Quantum bond vibrations in a C₁₆H₁₂²⁻ skeleton with one five-membered ring and two six-membered rings

In a Su–Schrieffer–Heeger model without Coulomb terms, 18 π electrons in all, each of spin ½, move on 16 carbon atoms, bonded along 1–2–3–4–5–6–7–8–9–10–11–12–7, 2–6, 3–16–15–14–13–4. The one-electron matrix h has −t on each of the 18 bonds, and each t is the coordinate of its own untruncated oscillator, with the potential (t − 1)²/κ and the quantum ω. In units of an unstrained bond's hopping, κ = 0.4 and ω = 0.1. Enclose the ground energy E, counted from the free oscillators' zero-point energy.

Bounds are rounded outwards (lower ones down, upper ones up), and both terms of a bond's energy are rounded so as to lower it. The tables' gaps come from the printed numbers.

At t = 1, det(x + h) = (x − 1)(x + 1)(x¹⁴ − 17x¹² + 111x¹⁰ − 2x⁹ − 354x⁸ + 16x⁷ + 582x⁶ − 42x⁵ − 477x⁴ + 44x³ + 168x² − 16x − 16). The occupied Hückel levels are −2.468, −2.074, −1.654, −1.285, −1.154, −1.000, −0.752, −0.488, 0.310, which before rounding give −21.127. A Lewis structure that doubles 1–2, 3–16, 4–13, 5–6, 7–12, 8–9, 10–11, at t = 1.4, gives E ≤ −7·2.4 = −16.8.

At any geometry the electrons' energy is at least −tr|X| + 2μ, with X = h − μ, and tr|X| ≤ tr(A + XA⁻¹X)/2 for every matrix A > 0. That is quadratic in the t's, so H lies above a set of softened harmonic oscillators. For μ = 0 and a diagonal A, each atom adds −A/2. A bond gains −ct², with c the mean of 1/A on its two atoms, and its ground energy is −c/(1 − κc) + (ω/2)(√(1 − κc) − 1).
A = 1.9, as in McClelland's bound, gives E ≥ −16·0.95 − 18(0.6667 + 0.0056) = −27.3014. Better, take A = 1.3 on the one atom with one bond, 1.8 on the ten atoms with two bonds and 2.2 on the five atoms with three bonds:
one bond of type 1–3: c = 175/286, 1 − κc = 108/143, energy −0.8102 − 0.0066
seven bonds of type 2–2: c = 5/9, 1 − κc = 7/9, energy −0.7143 − 0.006
six bonds of type 2–3: c = 50/99, 1 − κc = 79/99, energy −0.633 − 0.0054
four bonds of type 3–3: c = 5/11, 1 − κc = 9/11, energy −0.5556 − 0.0048
So E ≥ −(1·1.3 + 10·1.8 + 5·2.2)/2 − 1·0.8168 − 7·0.7203 − 6·0.6384 − 4·0.5604 = −27.0809.

From above, relaxing the bonds to t = 1 + κp, with p the bond order, moves the levels to −3.00, −2.58, −2.06, −1.60, −1.41, −1.28, −0.95, −0.59, 0.36, at an elastic cost of 2.540. From the unrounded levels, that determinant gives E ≤ −23.662, and mixing in states with one phonon and one electron–hole pair gives E ≤ −23.704 (20 ms). The unrounded levels' HOMO–LUMO gap goes from 0.523 to 0.694. The tables give upper minus lower bound relative to the upper bound's gain over Hückel, here 2.577. The choice A = |X|, with μ at the Fermi level, makes the inequality exact at one geometry. At the relaxed one its diagonal is 1.12, 2.00, 1.95, 2.00, 1.62, 1.94, 1.96, 1.65, 1.70, 1.68, 1.70, 1.65, 1.64, 1.70, 1.69, 1.65. The first two rows are worked above, and each later bound is a separate certificate with a full matrix A.
A | E ≥ | gap
a number | −27.3014 | 140%
by number of bonds | −27.0809 | 131%
|X| with every t ≈ 1.23 | −23.882 | 6.9%
|X| at the relaxed geometry | −23.850 | 5.7%
optimized (30 ms) | −23.843 | 5.4%

At the relaxed geometry the comparison potential touches the true one and is convex, so for classical nuclei that geometry is the global minimum (to 10⁻⁶ in energy). The optimized A leaves frequencies of 0.65 to 0.89 times ω. Against the determinant it loses 0.181, 2.3% of that in the potential's minimum and 97.7% in zero-point energy, while the phonon admixture gains 0.042. Uncertified:
bonds | Hückel p | relaxed t | mean t in the lower bound
1–2 | 0.56 | 1.23 | 1.23
2–3 | 0.49 | 1.20 | 1.19
2–6 | 0.53 | 1.21 | 1.21
3–4 | 0.45 | 1.18 | 1.18
3–16 | 0.59 | 1.23 | 1.23
4–5 | 0.62 | 1.26 | 1.25
4–13 | 0.52 | 1.20 | 1.20
5–6 | 0.50 | 1.20 | 1.20
6–7 | 0.45 | 1.17 | 1.17
7–8, 7–12 | 0.58 | 1.23 | 1.23
8–9, 11–12 | 0.69 | 1.28 | 1.27
9–10, 10–11 | 0.65 | 1.26 | 1.26
13–14 | 0.74 | 1.30 | 1.30
14–15 | 0.58 | 1.22 | 1.22
15–16 | 0.71 | 1.29 | 1.28

one change | range of relaxed t | E ≥, relaxed A | E ≥, optimized A | E ≤ | gap
ω = 0.03 | as above | −23.719 | −23.718 | −23.675 | 1.7%
ω = 0.3 | as above | −24.223 | −24.181 | −23.773 | 15%
ω = 0.5 | as above | −24.597 | −24.498 | −23.830 | 25%
ω = 1 | as above | −25.530 | −25.227 | −23.943 | 46%
κ = 0.1 | 1.04 to 1.07 | −21.812 | −21.811 | −21.772 | 6.0%
κ = 0.2 | 1.09 to 1.15 | −22.493 | −22.491 | −22.416 | 5.8%
κ = 0.3 | 1.13 to 1.23 | −23.172 | −23.168 | −23.060 | 5.6%
κ = 1.2 | 1.50 to 1.96 | unstable | −29.223 | −28.846 | 4.9%
κ = 1.5 | 1.61 to 2.23 | unstable | −31.255 | −30.777 | 5.0%